A sum of squares for the XXZ model on an open chain of four sites

Each site has a spin ½ with Pauli matrices X, Y, Z, and a string is a product of these. Enclose the lowest eigenvalue E₀ of
  H = −3X₁X₂ − 3Y₁Y₂ − 4X₂X₃ − 4Y₂Y₃ − 3X₃X₄ − 3Y₃Y₄ + Z₁Z₂ + Z₂Z₃ + Z₃Z₄

Bounds are rounded outwards (lower ones down, upper ones up). Unless stated otherwise, percentages come from the rounded numbers as printed.

Giving each term its own lowest eigenvalue, E₀ ≥ −23. The aim is to write the energy as a constant plus squares A†A, whose means cannot be negative. H is unchanged by the site permutation (1 4)(2 3). Average the ground state over the group that this generates, and write ≃ between operators that then have equal means. Then H ≃ −6X₁X₂ − 6Y₁Y₂ − 4X₂X₃ − 4Y₂Y₃ + 2Z₁Z₂ + Z₂Z₃. In A†A, two strings with real coefficients leave a cross term only if they commute, and a relative factor i reverses that. Take
  A₁ = X₂X₃ − 8Y₂Y₃ − 4Z₂Z₃ + 7Y₁Y₃
    A₁² = 130 + 16Z₂Z₃ + 8Y₂Y₃ − 64X₂X₃ − 112Y₁Y₂
  A₂ = 3X₂X₃ + 6Z₂Z₃ − 4iZ₂Y₃X₄ + Z₂Z₄
    A₂†A₂ = 62 − 36Y₂Y₃ − 48X₃X₄ + 12Z₃Z₄ + 8Y₃Y₄ ≃ 62 − 36Y₂Y₃ − 48X₁X₂ + 12Z₁Z₂ + 8Y₁Y₂
Let W = A₁² + 2A₂†A₂, and compare it with the energy term by term:
operator | coefficient in W | in 16H
X₁X₂ | 2·(−48) = −96 | −96
Y₁Y₂ | −112 + 2·8 = −96 | −96
X₂X₃ | −64 | −64
Y₂Y₃ | 8 + 2·(−36) = −64 | −64
Z₁Z₂ | 2·12 = 24 | 32
Z₂Z₃ | 16 | 16
1 | 130 + 2·62 = 254 | 0
So 16H ≃ W − 254 + 8Z₁Z₂. As ⟨W⟩ ≥ 0 and no string's mean exceeds 1 in size, E₀ ≥ (−254 − 8)/16 = −131/8 = −16.375.

For an upper bound, start from the state with X₁X₂ = Y₁Y₂ = X₃X₄ = Y₃Y₄ = 1. With c = cos θ and s = sin θ, U = exp(iθG/2) has U†PU = cP + i·sPG if P anticommutes with G. Apply U in turn for
  G = Y₁Z₂X₃, c₁ = 15/17, s₁ = 8/17
  G = Y₂Z₃X₄, c₂ = 15/17, s₂ = −8/17
Only products of the fixed strings have nonzero means in the starting state, so ⟨X₁X₂⟩ = ⟨X₃X₄⟩ = c₂ = 15/17, ⟨Y₁Y₂⟩ = ⟨Y₃Y₄⟩ = c₁ = 15/17, ⟨X₂X₃⟩ = s₁ = 8/17, ⟨Y₂Y₃⟩ = −s₂ = 8/17, ⟨Z₁Z₂⟩ = ⟨Z₃Z₄⟩ = −c₁c₂ = −225/289, ⟨Z₂Z₃⟩ = s₁s₂ = −64/289. This gives ⟨H⟩ = −3·(15/17) − 3·(15/17) − 4·(8/17) − 4·(8/17) − 3·(15/17) − 3·(15/17) − 225/289 − 64/289 − 225/289 = −4662/289 ≤ −16.1314.

Hence −16.375 ≤ E₀ ≤ −16.1314, a gap of 1.5% of the trial energy's depth below the spectrum's mean (at 0). Numerically (uncertified) E₀ ≈ −16.1971, so the lower bound has 73% of the slack. Of the unrounded lower bound's slack in the ground state, in shares rounded to add up, the squares in turn hold 14%, 20%, and the leftover terms 66%.